Thermal magnetization of the spin-½ Heisenberg antiferromagnet in a field on the Lieb lattice at T = 12

The infinite Lieb lattice has sites A, B and C in each cell (x,y). The bonds are A–B, A–B(−1,0), A–C, A–C(0,−1) and their translates, where a bare letter means cell 0. Each site has Pauli matrices σ = (X, Y, Z), and H is the sum of σᵢ·σⱼ over bonds and −2 Zᵢ over sites. Bound ⟨Z₁⟩, where spin 1 is on A, in any equilibrium state at temperature T = 12 that has all of H's symmetries.

Bounds are rounded outwards (lower ones down, upper ones up), unless marked "about". Gaps come from the printed numbers.

In equilibrium no local operator a can lower the free energy, which gives the energy–entropy balance ⟨a†[H,a]⟩/T ≥ ⟨a†a⟩ ln(⟨a†a⟩/⟨aa†⟩). The right side is convex, and so at least its tangent (1 + t)⟨a†a⟩ − c⟨aa†⟩ whenever c ≥ eᵗ.

Number the nearby sites 2 = B, 3 = B(−1,0), 4 = C, 5 = C(0,−1), 6 = A(1,0). Then [H, X₁] = −2iZ₁Y₂ + 2iY₁Z₂ − 2iZ₁Y₃ + 2iY₁Z₃ − 2iZ₁Y₄ + 2iY₁Z₄ − 2iZ₁Y₅ + 2iY₁Z₅ − 4iY₁ and [H, Z₁] = −2iY₁X₂ + 2iX₁Y₂ − 2iY₁X₃ + 2iX₁Y₃ − 2iY₁X₄ + 2iX₁Y₄ − 2iY₁X₅ + 2iX₁Y₅, and so on. Symmetry, with complex conjugation, reduces the averages needed below to m₁ = ⟨Z₁⟩, m₂ = ⟨Z₂⟩, m₃ = ⟨X₁X₂⟩, m₄ = ⟨Z₁Z₂⟩, m₅ = ⟨X₁X₂Z₆⟩, m₆ = ⟨X₁Z₂X₆⟩, m₇ = ⟨X₁X₆⟩, m₈ = ⟨Z₁X₂X₃⟩, m₉ = ⟨X₁X₂Z₃⟩, m₁₀ = ⟨Z₁X₂X₄⟩, m₁₁ = ⟨X₁X₂Z₄⟩, m₁₂ = ⟨Z₁Z₂Z₆⟩ and m₁₃ = ⟨Z₁Z₆⟩. Each inequality is scaled to whole numbers.

For a lower bound:
a = X₁ + iY₁ has ⟨a†a⟩ = 2 − 2m₁, ⟨aa†⟩ = 2 + 2m₁ and ⟨a†[H,a]⟩ = −8 + 8m₁ + 16m₂ − 16m₃ − 16m₄, and with t = 1/8, c = 17/15 gives −39 + 311m₁ + 80m₂ − 80m₃ − 80m₄ ≥ 0.
a = X₂ − X₁Z₂ − iY₁Z₂ has ⟨a†a⟩ = 3 − 2m₁ − 2m₃, ⟨aa†⟩ = 3 + 2m₁ + 2m₃ and ⟨a†[H,a]⟩ = −4 + 6m₁ + 18m₂ − 24m₃ − 20m₄ + 6m₅ − 2m₆ + 4m₇ + 2m₈ − 2m₉ + 4m₁₀ − 4m₁₁, and with t = 1/4, c = 9/7 gives −19 + 468m₁ + 126m₂ + 258m₃ − 140m₄ + 42m₅ − 14m₆ + 28m₇ + 14m₈ − 14m₉ + 28m₁₀ − 28m₁₁ ≥ 0.
a = X₂ − iY₂ − Z₁X₂ + iZ₁Y₂ has ⟨a†a⟩ = 4 − 4m₁ + 4m₂ − 4m₄, ⟨aa†⟩ = 4 − 4m₁ − 4m₂ + 4m₄ and ⟨a†[H,a]⟩ = 24 − 32m₁ + 24m₂ − 48m₃ − 32m₄ + 8m₅ − 8m₉ − 16m₁₁ + 8m₁₂ + 8m₁₃, and with t = 1, c = 11/4 gives 15 − 17m₁ − 51m₂ − 12m₃ + 49m₄ + 2m₅ − 2m₉ − 4m₁₁ + 2m₁₂ + 2m₁₃ ≥ 0.
Stationarity, ⟨[H, X₁Y₂]⟩ = 0, gives −m₁ + m₂ − m₅ + m₆ − m₈ + m₉ − 2m₁₀ + 2m₁₁ = 0.
Added with weights 7, 3, 20, 81, these make −30 + 3160m₁ − m₂ − 26m₃ + 85m₅ + 39m₆ + 84m₇ − 39m₈ − m₉ − 78m₁₀ − 2m₁₁ + 40m₁₂ + 40m₁₃ ≥ 0. As no m exceeds 1 in size, m₁ ≥ −81/632, about −0.128.

For an upper bound:
a = X₂ + iY₂ has ⟨a†a⟩ = 2 − 2m₂, ⟨aa†⟩ = 2 + 2m₂ and ⟨a†[H,a]⟩ = −8 + 8m₁ + 8m₂ − 8m₃ − 8m₄, and with t = 1/4, c = 9/7 gives −25 + 28m₁ + 241m₂ − 28m₃ − 28m₄ ≥ 0.
a = X₁ − iY₁ has ⟨a†a⟩ = 2 + 2m₁, ⟨aa†⟩ = 2 − 2m₁ and ⟨a†[H,a]⟩ = 8 + 8m₁ − 16m₂ − 16m₃ − 16m₄, and with t = 1, c = 11/4 gives 13 − 53m₁ − 8m₂ − 8m₃ − 8m₄ ≥ 0.
The positive operator (1 + Z₂Z₆)(1 + Z₁Z₆) gives 1 + 2m₄ + m₁₃ ≥ 0.
The positive operator (1 − X₁X₆)(1 − Y₁Y₆) gives 1 − 2m₇ − m₁₃ ≥ 0.
The positive operator (1 + X₂X₆)(1 + X₁X₆) gives 1 + 2m₃ + m₇ ≥ 0.
Added with weights 1, 29, 64, 64, 128, these make 608 − 1509m₁ + 9m₂ − 4m₃ − 132m₄ ≥ 0. As no m exceeds 1 in size, m₁ ≤ 251/503, about 0.499.

Imposing this for every a on k connected sites, at 12 equally spaced t up to ±0.6875, with stationarity and positive density matrices on k + 1 sites, is a semidefinite program. Gaps are relative to the last interval's midpoint, 0.112.
k | shapes of k sites | unknown averages | m₁ ≥ | m₁ ≤ | gap | time
1 | 2 | 4 | −0.375 | 0.488 | 771% | 0.1 s
2 | 1 | 19 | 0.023 | 0.195 | 154% | 0.2 s
3 | 3 | 72 | 0.061 | 0.162 | 90% | 4 s

At k = 3, the range is [−1.000, 1.000] without the balance inequalities, [0.024, 0.224] with only the negative t, [0.053, 0.165] with only the positive t, and [0.060, 0.166] with four t up to ±0.5625. Leaving out stationarity gives [0.057, 0.167]. At other temperatures, with the t spaced to suit, it is [0.035, 0.042] at T = 48, [0.057, 0.082] at T = 24, [−0.077, 0.335] at T = 6 and [−0.491, 0.575] at T = 3.